Checking a proposed bound for an Ising model with transverse fields on some sites on two triangles that share a side

Each site has a spin ½ with Pauli matrices X, Y, Z, and a string is a product of these. A bound on the lowest eigenvalue E₀ is claimed by adding the numbered lines. Is the proof sound, and is the claim true?
  (a) H = Z₁Z₂ + Z₁Z₃ + Z₂Z₃ + Z₂Z₄ + Z₃Z₄ − X₁ − 3X₂
    (1) Z₁Z₂ + Z₁Z₃ + Z₂Z₃ ≥ −1, as the strings commute, and their product keeps the three terms from all being negative
    (2) −X₁ ≥ −1
    (3) −3X₂ + Z₂Z₄ ≥ −√10, as these anticommute
    Claim: E₀ ≥ −2 − √10
  (b) H = −Z₁Z₂ + 3Z₁Z₃ + 3Z₂Z₃ + 2Z₂Z₄ − Z₃Z₄ − 3X₃ − 2X₄
    (1) −Z₁Z₂ ≥ −1
    (2) −3X₃ + 3Z₁Z₃ + 3Z₂Z₃ ≥ −3√3, as these anticommute
    (3) −2X₄ + 2Z₂Z₄ ≥ −2√2, as these anticommute
    (4) −Z₃Z₄ ≥ −1
    Claim: E₀ ≥ −2 − 2√2 − 3√3
  (c) H = Z₁Z₂ + Z₁Z₃ − Z₂Z₃ + Z₂Z₄ + Z₃Z₄ − 3X₃
    (1) Z₁Z₂ ≥ −1
    (2) −3X₃ + Z₁Z₃ ≥ −3, as when one string is ±1 the rest have mean 0
    (3) −Z₂Z₃ ≥ −1
    (4) Z₂Z₄ ≥ −1
    (5) Z₃Z₄ ≥ −1
    Claim: E₀ ≥ −7

Proved bounds are rounded outwards (lower ones down, upper ones up). Percentages come from the rounded numbers as printed.

(a) Line by line:
(1) (Z₁Z₂)(Z₁Z₃) = Z₂Z₃, so when the first two terms are negative the third is positive. The cheapest term to give up leaves −1.
(2) (−X₁)² = 1, so the minimum is −1.
(3) (−3X₂ + Z₂Z₄)² = 10, so the minimum is −√10.
The left sides add up to H − (Z₃Z₄), not to H. With the missing term bounded by its size, the argument proves only E₀ ≥ −1 − 1 − √10 − 1 = −3 − √10 ≥ −6.1623, against the claimed −2 − √10 ≈ −5.1623.

For an upper bound, take these blocks side by side (unnormalized, with Z = 1 on ↑):
  2|↑↑⟩ + 3|↑↓⟩ + |↓↑⟩ + |↓↓⟩ on sites 1 and 2, with ⟨X₁⟩ = 2/3, ⟨Z₁⟩ = 11/15, ⟨X₂⟩ = 14/15, ⟨Z₂⟩ = ⟨Z₁Z₂⟩ = −1/3
  |↓↑⟩ on sites 3 and 4, with ⟨Z₃⟩ = ⟨Z₃Z₄⟩ = −1, ⟨Z₄⟩ = 1
A term's mean is the product of its parts' means in the blocks. This gives ⟨H⟩ = −1/3 + (11/15)·(−1) + (−1/3)·(−1) − 1/3 − 1 − 2/3 − 3·(14/15) = −83/15 ≤ −5.5333. That is below the claimed bound, so the claim is false.

Hence −6.1623 ≤ E₀ ≤ −5.5333, a gap of 11% of the trial energy's depth below the spectrum's mean (at 0). Numerically (uncertified) E₀ ≈ −5.5517, so the lower bound has 97% of the slack.

(b) Line by line:
(1) (−Z₁Z₂)² = 1, so the minimum is −1.
(2) Z₁Z₃ and Z₂Z₃ commute, and leave the cross term 2(3Z₁Z₃)(3Z₂Z₃) = 18Z₁Z₂. The square is 27 + 18Z₁Z₂, so the minimum is −3√5, not −3√3.
(3) (−2X₄ + 2Z₂Z₄)² = 8, so the minimum is −2√2.
(4) (−Z₃Z₄)² = 1, so the minimum is −1.
The left sides add up to H. With line (2) corrected, the argument proves only E₀ ≥ −1 − 3√5 − 2√2 − 1 = −2 − 2√2 − 3√5 ≥ −11.5367, against the claimed −2 − 2√2 − 3√3 ≈ −10.0246.

For an upper bound, take these blocks side by side:
  5|↓↓↑⟩ + |↓↓↓⟩ on sites 1, 2 and 3, with ⟨Z₂⟩ = −1, ⟨X₃⟩ = 5/13, ⟨Z₃⟩ = 12/13, ⟨Z₁Z₂⟩ = 1, ⟨Z₁Z₃⟩ = ⟨Z₂Z₃⟩ = −12/13
  3|↑⟩ + |↓⟩ on site 4, with ⟨X₄⟩ = 3/5, ⟨Z₄⟩ = 4/5
This gives ⟨H⟩ = −1 + 3·(−12/13) + 3·(−12/13) + 2·(−1)·(4/5) − (12/13)·(4/5) − 3·(5/13) − 2·(3/5) = −146/13 ≤ −11.2307. That is below the claimed bound, so the claim is false.

Hence −11.5367 ≤ E₀ ≤ −11.2307, a gap of 2.7% of the trial energy's depth below the spectrum's mean (at 0). Numerically E₀ ≈ −11.2383, so the lower bound has 98% of the slack.

(c) Line by line:
(1) (Z₁Z₂)² = 1, so the minimum is −1.
(2) (−3X₃ + Z₁Z₃)² = 10, so the minimum is −√10, not −3. It is reached where no one string is ±1.
(3) (−Z₂Z₃)² = 1, so the minimum is −1.
(4) (Z₂Z₄)² = 1, so the minimum is −1.
(5) (Z₃Z₄)² = 1, so the minimum is −1.
The left sides add up to H. With line (2) corrected, the argument proves only E₀ ≥ −1 − √10 − 1 − 1 − 1 = −4 − √10 ≥ −7.1623, against the claimed −7.

For an upper bound, take these blocks side by side:
  |↑↓⟩ on sites 1 and 2, with ⟨Z₁⟩ = 1, ⟨Z₂⟩ = ⟨Z₁Z₂⟩ = −1
  2|↑↑⟩ + 5|↓↑⟩ on sites 3 and 4, with ⟨X₃⟩ = 20/29, ⟨Z₃⟩ = ⟨Z₃Z₄⟩ = −21/29, ⟨Z₄⟩ = 1
This gives ⟨H⟩ = −1 − 21/29 − (−1)·(−21/29) − 1 − 21/29 − 3·(20/29) = −181/29 ≤ −6.2413. That does not contradict the claim.

On any set of mutually anticommuting strings P, Σ⟨P⟩² ≤ 1, because the operator Σ⟨P⟩P has the mean Σ⟨P⟩² and squares to that same number. These inequalities can be added with weights. The weighted sets
  2 × {Z₁Z₂}
  3 × {Z₁Z₃, X₃}
  3 × {Z₂Z₃, X₃}
  2 × {Z₂Z₄}
  3 × {Z₃Z₄, X₃}
add up to 2⟨Z₁Z₂⟩² + 3⟨Z₁Z₃⟩² + 3⟨Z₂Z₃⟩² + 2⟨Z₂Z₄⟩² + 3⟨Z₃Z₄⟩² + 9⟨X₃⟩² ≤ 13. By Cauchy–Schwarz, with each squared coupling divided by its coefficient in that sum,
  ⟨H⟩² ≤ 13·(1/2 + 1/3 + 1/3 + 1/2 + 1/3 + 9/9) = 39,
so E₀ ≥ −√39 ≥ −6.2450. The claim is true, though its proof was not sound.

Hence −6.2450 ≤ E₀ ≤ −6.2413, a gap of 0.059% of the trial energy's depth below the spectrum's mean (at 0). Numerically E₀ ≈ −6.24264, so the lower bound has 64% of the slack.